Two qubits with antisymmetric exchange, and one mode with bond coupling

With Pauli matrices X, Y, Z and an untruncated oscillator a, in units of a's quantum,
H = Z₁ + Z₂ + 0.5(X₁Z₂ − Z₁X₂) + a†a + 0.5(X₁Z₂ − Z₁X₂)(a + a†).
Bound the ground energy E from below, by sums of squares and by constraints on the ground state's moments.

Bounds are rounded outwards (lower ones down, upper ones up). Gaps and percentages come from the printed numbers, unless stated otherwise.

H is real. A Ritz state with up to 10 quanta gives E ≤ −2.69577288, which is S ≈ 0.460 below the uncoupled level at −2.236. Dropping the square A†A with A = 0.5(X₁Z₂ − Z₁X₂) + a leaves −0.5 + Z₁ + Z₂ + 0.5(X₁Z₂ + Y₁Y₂ − Z₁X₂), so E ≥ −2.9033, a gap of 0.45 S.

Any other squares A†A may be dropped too, if what remains acts on the qubits alone. Letting A combine a, a† and qubit operators of the same symmetry gives −2.7037, closing 96% of that gap. Further terms in A, the best pair first, with the runners-up in brackets:
Y₁Y₂a and Y₁Y₂a†: −2.69632, 99.7% closed (in their place, the pair with X₁Z₂a would reach about −2.69659 and that with Z₁X₂a −2.69659).

Pruned and rounded, such a certificate is H = R + Σ Qᵢⱼvᵢ†vⱼ, with Q positive semidefinite and given by its lower triangle:
v = (Z₁, Z₂, X₁Z₂, iY₁Z₂, Z₁X₂, iZ₁Y₂, a, a†),
Q = [0.127; 0.097, 0.127; −0.135, −0.061, 0.439; 0.195, 0.128, −0.352, 0.374; 0.061, 0.135, −0.238, 0.171, 0.439; −0.128, −0.195, 0.171, −0.209, −0.352, 0.374; 0.073, 0.073, 0.409, −0.119, −0.409, 0.119, 0.947; −0.073, −0.073, 0.091, −0.119, −0.091, 0.119, 0, 0.053].
Expanding reproduces H's terms with oscillators, here up to adjoints:
X₁Z₂a: 0.409 + 0.091 = 0.5
Z₁X₂a: −0.409 − 0.091 = −0.5
a†a: 0.947 + 0.053 = 1
Z₁a: 0.073 − 0.073 = 0
Z₂a: 0.073 − 0.073 = 0
iY₁Z₂a: 0.119 − 0.119 = 0
iZ₁Y₂a: −0.119 + 0.119 = 0
What remains is R = −1.933 + 0.122(X₁ − X₂) + 0.296(Z₁ + Z₂) + 0.418X₁X₂ + 0.11(X₁Z₂ − Z₁X₂) + 0.476Y₁Y₂ − 0.194Z₁Z₂, whose lowest eigenvalue gives E ≥ −2.724. This short version closes 86% of the first gap.

Allowing every A that is linear in the oscillator is the same as minimizing ⟨H⟩ over moments of degree 2 with all ⟨A†A⟩ ≥ 0, and gives −2.6957794. An eigenstate also has ⟨[H, O]⟩ = 0, which that optimum violates. Of the most violated cases, these four gain most, with shares from unrounded bounds:
[H, Z₁Z₂a] = −0.5i(Y₁ − Y₂) − i(Y₁a − Y₂a) − Z₁Z₂a − i(Y₁a² + Y₁a†a − Y₂a² − Y₂a†a) has the mean 3.0e-4. Imposed alone, it closes under 1% of what is left.
[H, X₁X₂a] = −0.5i(Y₁ − Y₂) − i(Y₁a − Y₂a) − X₁X₂a + 2i(X₁Y₂a + Y₁X₂a) − i(Y₁a² + Y₁a†a − Y₂a² − Y₂a†a) has the mean 2.8e-4. Imposed alone, it closes under 1% of what is left.
[H, X₁Z₂a²] = −a + Y₁Y₂a − 2X₁Z₂a² + 2iY₁Z₂a² has the mean −3.3e-4. Imposed alone, it closes under 1% of what is left.
[H, Z₁X₂a²] = a − Y₁Y₂a − 2Z₁X₂a² + 2iZ₁Y₂a² has the mean 3.3e-4. Imposed alone, it closes under 1% of what is left.
A ground state has ⟨O†[H, O]⟩ ≥ 0 as well, since O cannot lower its energy. One case limits the fourth moment:
O = a²: ⟨X₁Z₂a†²a − Z₁X₂a†²a + 2a†²a²⟩ ≤ 0.

In the table O runs over the products whose commutator fits the degree, and ⟨Oᵢ†[H, Oⱼ]⟩ is a positive matrix. A row keeps the bound from a subset of its constraints if that came out higher.
constraints | moments | lower bound | gap/S | time
degree 2: squares | 51 | −2.6957794 | 1.4e-5 | 10 ms
and [H, O] | 51 | −2.69577384 | 2.1e-6 | 20 ms
and O†[H, O] | 51 | −2.69577384* | 2.1e-6 | 40 ms
degree 4: squares alone | 125 | −2.6957794 | 1.4e-5 | 40 ms
and O†[H, O] for O = a² | 125 | −2.6957747 | 4.0e-6 | 50 ms
and [H, O] | 125 | −2.69577330 | 9.1e-7 | 50 ms
and O†[H, O] | 125 | −2.69577290 | 4.3e-8 | 0.2 s
*Proved, but the solver was too inaccurate to tell whether these constraints give more.
Squares of degree 4 alone gain nothing, as their quartic terms cannot cancel. The solver's residuals are bounded with the ground state's ‖aᵏψ‖ ≤ 1, which follows from taking those powers for O. Maximizing ⟨H⟩ under the last row's constraints gives E ≤ −2.6957728 with no trial state.

With ⟨H⟩ held below the Ritz bound, the sixth row encloses these moments of the equal mixture of ground states:
moment | first row's optimum (uncertified) | proved
⟨Z₁⟩ | −0.652 | [−0.6518, −0.6517]
⟨Z₂⟩ | −0.652 | [−0.6518, −0.6517]
⟨X₁Z₂⟩ | −0.733 | [−0.7333, −0.7332]
⟨Z₁X₂⟩ | 0.733 | [0.7332, 0.7333]
⟨X₁Z₂a⟩ | −0.611 | [−0.6111, −0.6110]
⟨Z₁X₂a⟩ | 0.611 | [0.6110, 0.6111]
⟨a²⟩ | 0.611 | [0.6110, 0.6111]
⟨a†a⟩ | 0.563 | [0.5631, 0.5632]